Vibrational levels v = 0 to 3 of ⁷¹Ga¹⁴N

The ³Π state of ⁷¹Ga¹⁴N, not rotating and with electron spin ignored, is modelled in cm⁻¹ on the whole line by

H = −4.166 d²/dx² + V, V = 22580y² − 800y³ + 1400y⁴ + 800y⁵ + 400y⁶, y = 1 − e⁻ˣ < 1.

Here x = 1.7(r − 1.858) for a bond length r in Å, and the reduced mass 11.694 u gives the kinetic coefficient K = 4.166. V was fitted to CCSD(T)/def2-TZVPP energies from 1.63 to 2.29 Å (rms error 1 cm⁻¹ about its unrounded minimum) and made to keep a single well outside that range; the rounded numbers define H.

Enclose the eigenvalues E₀ < … < E₃. Could a single Morse curve have these 4 levels? All claims are about this model, not about experiment.

Bounds, including derived ones and any figure marked "at least", are rounded outwards (lower ones down, upper ones up). Unless stated otherwise, widths and differences come from the printed numbers.

A lower bound on E₃ from a trial function needs one on E₄ first. The Morse curve M = 22600(y − 0.0008)² − 3 lies under V, since V − M ≈ 2.986 + 36.16y − 20y² − 800y³ + 1400y⁴ + 800y⁵ + 400y⁶ is never negative for y ≤ 1 (Sturm's theorem). Its levels, 613.1917(v + ½) − 4.166(v + ½)² − 3, are lower bounds by the min–max principle: E₀ ≥ 302.5, E₁ ≥ 907.4, E₂ ≥ 1503.9, E₃ ≥ 2092.1 and E₄ ≥ 2672.0.

As trial functions take φ_v = exp(−(73.23 − v)x − 73.8e⁻ˣ) L_v^(146.46 − 2v)(147.6e⁻ˣ), with L a Laguerre polynomial. They are the eigenfunctions of a Morse curve close to 22690(y − 0.000949)², and their mean energies ε and variances σ² are rational. Kato's inequalities, ε − σ²/(β − ε) ≤ E_v ≤ ε + σ²/(ε − α) for E_(v−1) ≤ α < ε < β ≤ E_(v+1), pass each level's best bound so far to its neighbour. Going down, the first step is 2098.2513 − 30.82/(2672.0 − 2098.2513) for E₃. Going up from E₀ ≤ 305.826, the first step is 911.2278 + 11.15/605.4018 for E₁.

v | ε | σ² | lower | upper
0 | 305.8254 | 6.280 | 305.815 | 305.826
1 | 911.2278 | 11.15 | 911.209 | 911.247
2 | 1508.6909 | 14.10 | 1508.666 | 1508.715
3 | 2098.2513 | 30.82 | 2098.197 | 2098.304

Lehmann's method uses all functions at once: if (H − λ)(H − 2672.0) is negative on a j-dimensional space, at least j levels lie between λ and 2672.0, and as at most 4 lie below that, E_(4−j) > λ. Take exp(−(70.23 + k)x − 73.8e⁻ˣ) for k = 0, …, N − 1, which span φ₀ to φ₃ at N = 4. With Ritz values from above, the widths, in parts per million of the fundamental (605.4 cm⁻¹), are as follows. The first row is the table above, and the others are taken before rounding. Only the first row's time includes optimizing the exponents.

functions | E₀ | E₁ | E₂ | E₃ | time
one each | 18 | 63 | 81 | 180 | 500 ms
N = 4 | 0.40 | 4.1 | 16 | 85 | 6 ms
N = 8 | <0.001 | <0.001 | <0.001 | 0.62 | 10 ms
N = 12 | <0.001 | <0.001 | <0.001 | <0.001 | 10 ms

Combining the same 4 functions divides the width by 45 for E₀, and by 2.1 for E₃. For v = 1, ε is provably below E_v (by 0.0022), so the mean alone would have been a false upper bound. The best of these enclosures for ⁷¹Ga¹⁴N, rounded outwards, are:

v | E_v | E_v − 2E_(v−1) + E_(v−2)
0 | [305.81689, 305.81690] | –
1 | [911.22996, 911.22997] | –
2 | [1508.68865, 1508.68866] | [−7.95440, −7.95436]
3 | [2098.23295, 2098.23296] | [−7.91441, −7.91437]

A Morse spectrum has equal second differences, so these levels are not one. Extrapolating it from the lowest three gives 3E₂ − 3E₁ + E₀ for v = 3. That lies in [2098.19293, 2098.19300], and is too low by at least 0.039 cm⁻¹.

Gaps and ratios use the printed bounds unless stated. Intermediate decimals and uncertified values are each rounded from full precision.